Choosing N-representability conditions beyond P, Q and G: 7 electrons in 6 orbitals of the radical cation of nitrosomethane

CH₃NO⁺, the radical cation of nitrosomethane (SMILES CN=O). Its heavy atoms lie in the xy plane. Bond lengths in Å: C–N 1.35; N–O 1.14. We keep 7 electrons in 6 atom-centred combinations of ROHF/cc-pVDZ orbitals of the doublet, and freeze the other 16. They are 1 = sp(C→N), 2 = sp(N→C), 3 = p(N), 4 = p(O), 5 = pz(N), 6 = pz(O).

H = Σ h_pq E_pq + ½ Σ (pq|rs)(E_pq E_rs − δ_qr E_ps), where E_pq = a_p†a_q + b_p†b_q, and a and b annihilate up and down electrons. Our bounds are for this finite model, defined by these rounded integrals, with h_pq = h_qp, (pq|rs) = (qp|rs) = (rs|pq) and all others zero. Repulsion integrals under 2 were replaced by their mean field. All energies are in millihartree.
h11 = −2802, h22 = −4283, h33 = −3942, h44 = −3825, h55 = −3937, h66 = −3809, h12 = −614, h13 = 69, h14 = −34, h23 = 49, h24 = 28, h34 = −191, h56 = −173
(11|11) = 774, (11|22) = 547, (11|33) = 409, (11|44) = 250, (11|55) = 426, (11|66) = 252, (22|22) = 984, (22|33) = 720, (22|44) = 356, (22|55) = 736, (22|66) = 356, (33|33) = 744, (33|44) = 395, (33|55) = 659, (33|66) = 388, (44|44) = 829, (44|55) = 393, (44|66) = 744, (55|55) = 740, (55|66) = 402, (66|66) = 824
(12|12) = 15, (13|13) = 10, (15|15) = 3, (23|23) = 94, (24|24) = 3, (25|25) = 100, (26|26) = 2, (34|34) = 6, (35|35) = 41, (36|36) = 2, (46|46) = 41, (56|56) = 6
(11|12) = 13, (11|13) = −37, (11|14) = 6, (11|23) = −39, (11|24) = 14, (11|34) = −6, (11|56) = −14, (22|12) = 23, (22|13) = −5, (22|14) = 5, (22|23) = −44, (22|24) = 25, (22|34) = −10, (22|56) = −18, (33|12) = 7, (33|13) = 21, (33|14) = 4, (33|23) = 11, (33|24) = 4, (33|56) = −5, (44|12) = 3, (44|13) = 11, (44|14) = −7, (44|23) = −19, (44|24) = −3, (44|34) = 7, (55|12) = 5, (55|13) = 13, (55|14) = 3, (55|23) = −17, (55|24) = 9, (55|34) = 3, (55|56) = −4, (66|12) = 3, (66|13) = 10, (66|14) = −6, (66|23) = −16, (66|24) = −3, (66|34) = 6
(12|13) = −4, (12|23) = −4, (13|23) = 10, (13|24) = −2, (15|25) = 3, (15|35) = 3, (16|25) = 3, (23|24) = −9, (23|34) = −4, (23|56) = −3, (24|56) = −2, (25|26) = −10, (25|35) = 16, (25|36) = −4, (25|45) = 2, (25|46) = −2, (26|35) = −3, (34|56) = 4, (35|46) = 4

How cheaply can we bound the energy E of the lowest doublet to within 0.4? The variational 2-RDM (two-electron reduced density matrix) lower bound, or bootstrap, is a semidefinite program. Its unknowns are the one- and two-body moments (expectation values), and it minimizes ⟨H⟩ under conditions that the true state meets. The moments that it finds, the minimizer, need not be those of any state. They can be taken real, and averaged over spin rotations and the changes of orbitals' signs that leave H unchanged. For an open shell, averaging over rotations makes the program smaller but the bound weaker. We start with the sum rules ⟨N⟩ = 7, ⟨E_pq N⟩ = 7⟨E_pq⟩ and ⟨S²⟩ = ¾, and with ⟨O†O⟩ ≥ 0 for every O that removes two electrons (the P condition), adds two (Q) or moves one (G). At each step we try further conditions, going on to larger ones, up to a limit, if none gains much. We shortlist them by their results, and from that list keep the cheapest that meets the target, or else the cheapest that gains at least nine tenths as much as the best.

For orbital 1, say, n1 = E11, q1 = n1 − 1, S1 is its spin, and s1 projects on single occupation. A configuration lists the number of electrons in each orbital. The upper bound comes from a trial state, here the lowest doublet eigenvector, at −18117.806. Its main configurations, with their weights rounded down, are 111211 19.7%, 021211 16.1%, 112111 9.9%, 112102 8.6%, 022102 7.2%, 022111 6.8%. Numbers are computed in floating point unless they are called proved. Proved bounds are rounded outwards. Unproved energies and gains can be off by 1 in their last digit, as we round them so that they add up. Working uses the printed numbers, an expectation value given without working uses the unrounded moments, and a 0 may be a small number rounded.

Step 1. P, Q and G give −18128.406, which leaves a gap of 10.600. We show a few of the moments, rounded, in units of 10⁻⁴. We mostly pick ones that differ a lot from the trial state's, or that a test below depends on.
moment | meaning | trial state | minimizer
s4 | p(O) singly occupied | 4032 | 4165
q3q4 | excess electrons in p(N) times excess electrons in p(O) | −253 | −304
S2·S3 | spin correlation of sp(N→C) and p(N) | 63 | 175
S3·S5 | spin correlation of p(N) and pz(N) | 241 | 505
S3·S6 | spin correlation of p(N) and pz(O) | −262 | −530
E41 | an electron from sp(C→N) to p(O) | 662 | 735
E52² | a pair from sp(N→C) to pz(N) | −192 | −387
Against the trial state, the minimizer changes the terms of H that move no electrons by −15.95. Among the others, it saves most on moving a pair from sp(N→C) to pz(N) (−1.95), then an electron from sp(C→N) to p(O) (−0.67).

Erdahl's T1 condition is ⟨O†O + OO†⟩ ≥ 0 for any sum O of products of three annihilators. The three-body terms cancel. T2 is like T1, but for products of a creator followed by two annihilators. The negative eigenvalues of the whole T1 matrix, over spin orbitals, add up to −1167 in those units, with most weight on products of the orbitals 556 (9%), 356 (8%), 126 (7%) and 125 (7%). Those of T2 add up to −5914, led by 3†56 (4%), 5†12 (3%), 6†12 (3%) and 6†56 (3%).

To find the numbered tests, we scan thousands of simple inequalities at the minimizer, and pick a few that it breaks, favouring short ones with a large estimated gain. For contrast, we sometimes add one that it meets.

(1) X = q3 + q4, the electrons in p(N) and p(O) less 2, takes integer values, so X² ≥ X.
⟨X⟩ = ⟨q3 + q4⟩ = 3555 + 5784 = 9339
⟨X²⟩ = ⟨2 − s3 − s4 + 2 q3q4⟩ = 20000 − 5975 − 4165 + 2(−304) = 9252
⟨½X(X − 1)⟩ = ½(9252) − ½(9339) = −43.5, which is impossible. The trial state gives 8.2.

(2) W = 8 S5·S6 + 3 S3·S6 vanishes unless pz(O) has an unpaired electron. If only orbital 5 has one too, W ≥ −6, and if only 3 has, W ≥ −9/4. If both have, W is 11/4 in the quartet and −25/4 or ¾ in the doublets. So W ≥ −(25/4) s6.
⟨(25/4) s6 + 8 S5·S6 + 3 S3·S6⟩ = (25/4)(6175) + 8(−4567) + 3(−530) ≈ 468, so it holds. The trial state gives 1007.

T2′ extends T2 by letting each of its two squares add its own single annihilators, on any of the same orbitals, to O. Braces limit O to some orbitals. Three sets in braces give the orbitals for each of O's three factors. Doublet or quartet limits O to that spin. We can ask that a few orbitals have a positive reduced density matrix, with only the electron numbers and spins that the other orbitals can complete. Its higher moments are new unknowns, shared with any other condition on those orbitals. The stability condition is ⟨[O†, [H, O]]⟩ ≥ 0 for every combination O of the E_pq, which keeps N and S and so can't lower the energy.
A condition's cost is its number of Lagrange multipliers: one for an equation or inequality, and r(r + 1)/2 for each spin block with r rows, which makes 2034 for P, Q and G. Its least eigenvalue is that of its matrix at the current minimizer, in the moments' units, with a row for each distinct product of operators. Its gain is the rise in the bound when we add it and solve again. A density matrix has a row for each allowed state. Higher moments are chosen to make the least eigenvalue as large as possible, even where kept conditions share them.
To search for good orbitals for a type of condition, we estimate the gains of many choices, solve with up to three of the most promising, and list the best. Other candidates may just take the orbitals of a numbered test. In all we solve with 16 conditions, and list 8.
condition | cost | least eigenvalue | gain
(2) alone | 1 | – | 0.000
(1) for every choice of orbitals | 15 | – | 0.165
T2′ on {1,2} | 81 | −4.5 | 0.050
density matrix of {1,2,5} | 104 | −1.9 | 1.340
T2 on {1,2,3,4}†{5,6}{5,6} | 146 | −69 | 0.479
quartet T1 | 210 | −17 | 0.799
T1 on {1,5}{2,6}{1,2,3,5} | 289 | −38 | 0.508
stability condition | 666 | – | 0.000
Nothing comes from the stability condition, since P, Q and G are the same in any orbitals, so that no rotation of the minimizer can lower its energy. We keep the density matrix of {1,2,5}, and the gap falls to 9.260.

Step 2.
moment | meaning | trial state | minimizer
q5 | excess electrons in pz(N) | −1989 | −1854
s5 | pz(N) singly occupied | 6140 | 6266
S3·S5 | spin correlation of p(N) and pz(N) | 241 | 515
S3·S6 | spin correlation of p(N) and pz(O) | −262 | −547
E31 | an electron from sp(C→N) to p(N) | −1731 | −1823

The negative eigenvalues of T1 add up to −1015, led by 556 (9%), 126 (9%), 356 (7%) and 456 (7%). Those of T2 add up to −4830, led by 3†56 (5%), 6†56 (4%), 5†12 (3%) and 5†56 (3%).

(3) X = q5 + q6, the electrons in pz(N) and pz(O) less 2, takes integer values, so X² ≥ X.
⟨X⟩ = ⟨q5 + q6⟩ = −1854 + 1998 = 144
⟨X²⟩ = ⟨2 − s5 − s6 + 2 q5q6⟩ = 20000 − 6266 − 6224 + 2(−3714) = 82
⟨½X(X − 1)⟩ = ½(82) − ½(144) = −31, which is impossible. The trial state gives 15.6.

The Brillouin conditions are ⟨[H, E_pq]⟩ = 0, which holds in any eigenstate.
We solve with 28 conditions, and list 12. From a long list like this one we also drop some at random, but never the best of all.
condition | cost | least eigenvalue | gain
density matrix of {5,6} | 15 | −3.8 | 0.050
Brillouin conditions | 15 | – | 0.107
(3) for every choice of orbitals | 15 | – | 0.089
quartet T1 on {1,2,3,4,5} | 55 | −10 | 0.200
T2′ on {1,2} | 81 | 7.8 | 0.000
density matrix of {4,5,6} | 104 | −4.1 | 1.311
quartet T1 | 210 | −15 | 0.682
T1 on {3,6}{4,5}{2,3,4,5,6} | 336 | −58 | 0.791
stability condition | 666 | – | 0.000
T2′ on {1,3,4,6}†{4,6}{5,6} | 819 | −74 | 0.905
density matrix of {2,3,5,6} | 846 | −2.1 | 2.244
T1 on {2,3,4,5,6} | 875 | −105 | 1.242
We keep the density matrix of {2,3,5,6}, and the gap falls to 7.016.

Step 3.
moment | meaning | trial state | minimizer
S1·S3 | spin correlation of sp(C→N) and p(N) | −131 | −235
S2·S3 | spin correlation of sp(N→C) and p(N) | 63 | 172
S4·S6 | spin correlation of p(O) and pz(O) | 41 | 128
E31 | an electron from sp(C→N) to p(N) | −1731 | −1806
E41 | an electron from sp(C→N) to p(O) | 662 | 803

The negative eigenvalues of T1 add up to −737, led by 126 (11%), 125 (10%), 124 (8%) and 123 (7%). Those of T2 add up to −2749, led by 5†12 (4%), 6†12 (4%), 3†12 (3%) and 1†16 (3%).

(4) An odd number of electrons in p(N), p(O), pz(N) and pz(O) leaves a net spin. With Y = q3 + q4 + q5 + q6 − 1 and T = S3 + S4 − S5 − S6, Y + 2Tz is odd, so its square is at least 1, and averaging over rotations gives 3Y² + 4T² ≥ 3.
⟨Y²⟩ = ⟨5 − 2 q3 − 2 q4 − 2 q5 − 2 q6 − s3 − s4 − s5 − s6 + 2 q3q4 + 2 q3q5 + 2 q3q6 + 2 q4q5 + 2 q4q6 + 2 q5q6⟩ = 50000 − 2(3618) − 2(5782) − 2(−1933) − 2(2038) − 5875 − 4166 − 6155 − 6147 + 2(−262) + 2(−1674) + 2(1659) + 2(−157) + 2(147) + 2(−3763) = 547
⟨T²⟩ = ⟨¾ s3 + ¾ s4 + ¾ s5 + ¾ s6 + 2 S3·S4 − 2 S3·S5 − 2 S3·S6 − 2 S4·S5 − 2 S4·S6 + 2 S5·S6⟩ = ¾(5875) + ¾(4166) + ¾(6155) + ¾(6147) + 2(−246) − 2(247) − 2(−257) − 2(−105) − 2(128) + 2(−4550) ≈ 7139
⟨3Y² + 4T² − 3⟩ = 3(547) + 4(7139) − 30000 = 197, so it holds. The trial state gives 662.

We solve with 13 conditions, and list 7.
condition | cost | least eigenvalue | gain
density matrix of {1,2,3} | 104 | −1.1 | 0.339
density matrix of {4,5,6} | 104 | −1.8 | 0.410
quartet T1 | 210 | −20 | 0.885
T2 on {2,3,4}†{1,2}{2,3} | 276 | −8.3 | 0.020
T2′ on {1,2,3} | 606 | −4.7 | 0.015
stability condition | 666 | – | 0.000
density matrix of {3,4,5,6} | 846 | −1.5 | 1.993
The last addition has raised the gain of quartet T1 from 0.682 to 0.885. We keep the density matrix of {3,4,5,6}, and the gap falls to 5.023.

Step 4.
moment | meaning | trial state | minimizer
S1·S3 | spin correlation of sp(C→N) and p(N) | −131 | −235
S2·S3 | spin correlation of sp(N→C) and p(N) | 63 | 159
S2·S6 | spin correlation of sp(N→C) and pz(O) | −143 | −210
E31 | an electron from sp(C→N) to p(N) | −1731 | −1819
E41 | an electron from sp(C→N) to p(O) | 662 | 768
Against the trial state, the minimizer changes the terms of H that move no electrons by −4.88. Among the others, it saves most on moving an electron from sp(C→N) to p(N) (−2.30), then an electron from sp(C→N) to p(O) (−0.87), then a pair from sp(N→C) to p(N) (−0.75).

The negative eigenvalues of T1 add up to −479, led by 126 (15%), 123 (13%), 125 (11%) and 124 (6%). Those of T2 add up to −2063, led by 5†12 (5%), 6†12 (4%), 1†12 (4%) and 2†12 (3%).

We solve with 10 conditions, and list 5.
condition | cost | least eigenvalue | gain
T2 on {1,2,3,4}†{1,2}{1,2} | 146 | −9.9 | 0.045
quartet T1 | 210 | −13 | 0.625
T2′ on {1,2,4} | 606 | −7.8 | 0.020
density matrix of {1,2,3,4} | 846 | −0.89 | 2.631
T1 on {1,2}{1,2,3,5}{1,2,3,4,6} | 925 | −22 | 1.439
We keep the density matrix of {1,2,3,4}, and the gap falls to 2.392.

Step 5.
moment | meaning | trial state | minimizer
S1·S3 | spin correlation of sp(C→N) and p(N) | −131 | −198
S2·S3 | spin correlation of sp(N→C) and p(N) | 63 | 126
S4·S6 | spin correlation of p(O) and pz(O) | 41 | 74
E41 | an electron from sp(C→N) to p(O) | 662 | 724
E43 | an electron from p(N) to p(O) | 4785 | 4796

The negative eigenvalues of T1 add up to −201, led by 125 (24%), 156 (9%), 256 (6%) and 126 (5%). Those of T2 add up to −1076, led by 6†12 (7%), 6†56 (4%), 2†26 (3%) and 2†12 (3%).

We solve with 22 conditions, and list 10.
condition | cost | least eigenvalue | gain
density matrix of {1,2,6} | 104 | −0.42 | 0.053
quartet T1 | 210 | −6.3 | 0.035
T1 on {1,2}{3,5}{2,4,5} | 246 | −9.8 | 0.090
T2 on {1,2}†{1,5,6}{2,5,6} | 484 | −10 | 0.024
T2′ on {1,2,6} | 606 | −3.0 | 0.002
stability condition | 666 | – | 0.000
density matrix of {1,2,3,5} | 846 | −0.21 | 0.906
T1 on {1,2,3,4,5} | 875 | −13 | 0.108
T1 on {1,2}{1,2,3,5}{1,2,3,4,6} | 925 | −19 | 0.235
quartet T2 on {2,3,5,6}†{1,3,4,5,6}{2,3,4,5,6} | 1830 | −16 | 0.272
The last addition has cut the gain of quartet T1 from 0.625 to 0.035. We keep the density matrix of {1,2,3,5}, and the gap falls to 1.486.

Step 6.
moment | meaning | trial state | minimizer
S2·S6 | spin correlation of sp(N→C) and pz(O) | −143 | −159
S4·S5 | spin correlation of p(O) and pz(N) | −41 | −63
S4·S6 | spin correlation of p(O) and pz(O) | 41 | 64
E42 | an electron from sp(N→C) to p(O) | −423 | −450
E43 | an electron from p(N) to p(O) | 4785 | 4796

The negative eigenvalues of T1 add up to −202, led by 125 (17%), 256 (8%), 556 (6%) and 123 (5%). Those of T2 add up to −807, led by 6†12 (6%), 5†56 (4%), 6†56 (4%) and 1†56 (4%).

Three-positivity is ⟨O†O⟩ ≥ 0 for every O with terms of degree one and three, with the three-body moments as new unknowns.
We solve with 18 conditions, and list 11.
condition | cost | least eigenvalue | gain
quartet T1 | 210 | −4.5 | 0.015
three-positivity on {1,2,6} | 1094 | 0.50 | 0.000
T2 on {1,2,3,4}†{5,6}{1,2,3} | 1476 | −9.7 | 0.016
all of T1 | 2695 | −18 | 0.239
T2′ on {1,3,5,6} | 2928 | −13 | 0.012
T2 on {1,2,3,4,5,6}†{1,2,5}{1,5,6} | 4236 | −14 | 0.045
three-positivity on {1,2,5,6} | 5732 | −12 | 0.090
T2 on {1,2,3,4,5,6}†{1,5,6}{1,2,3,5,6} | 9486 | −21 | 0.190
T2′ on {2,3,4,5,6} | 10455 | −18 | 0.453
T2 on {1,2,3,4,6}†{2,5,6}{1,2,3,4,5,6} | 11010 | −17 | 0.362
all of T2′ | 30201 | −51 | 1.119
We keep all of T2′, and the gap falls to 0.367.

These six additions cost 33689, and meet the target. Leaving out each addition in turn would lose 0.000, 0.098, 0.077, 0.018, 0.087 and 1.119. So the density matrix of {1,2,3,4}, the costliest that the target can spare, could now be dropped, which would save 846 and leave a gap of 0.385. For comparison, P, Q and G would leave 5.314 with all of T1 at a cost of 2695, or 0.865 with all of T2′ at a cost of 30201.

For the member of the multiplet with Sz = S, which S₊ annihilates, instead of the average over rotations, P, Q and G alone would cost 5772 and leave an energy gap of 5.895.

For the conditions that we kept, the Lagrange multipliers write H as a constant plus terms with nonnegative expectation values (a sum-of-squares certificate, too long to print). Rounding them and the trial state, checking in exact arithmetic and rounding the result outwards proves −18118.174 ≤ E ≤ −18117.805.
Evaluating the certificate in the trial state shows where the remaining gap is, rounded so as to add up: 0.069 in the density matrix of {2,3,5,6}, 0.118 in the density matrix of {3,4,5,6}, 0.009 in the density matrix of {1,2,3,4}, 0.015 in the density matrix of {1,2,3,5} and 0.156 in all of T2′. The other conditions have under 0.001 each.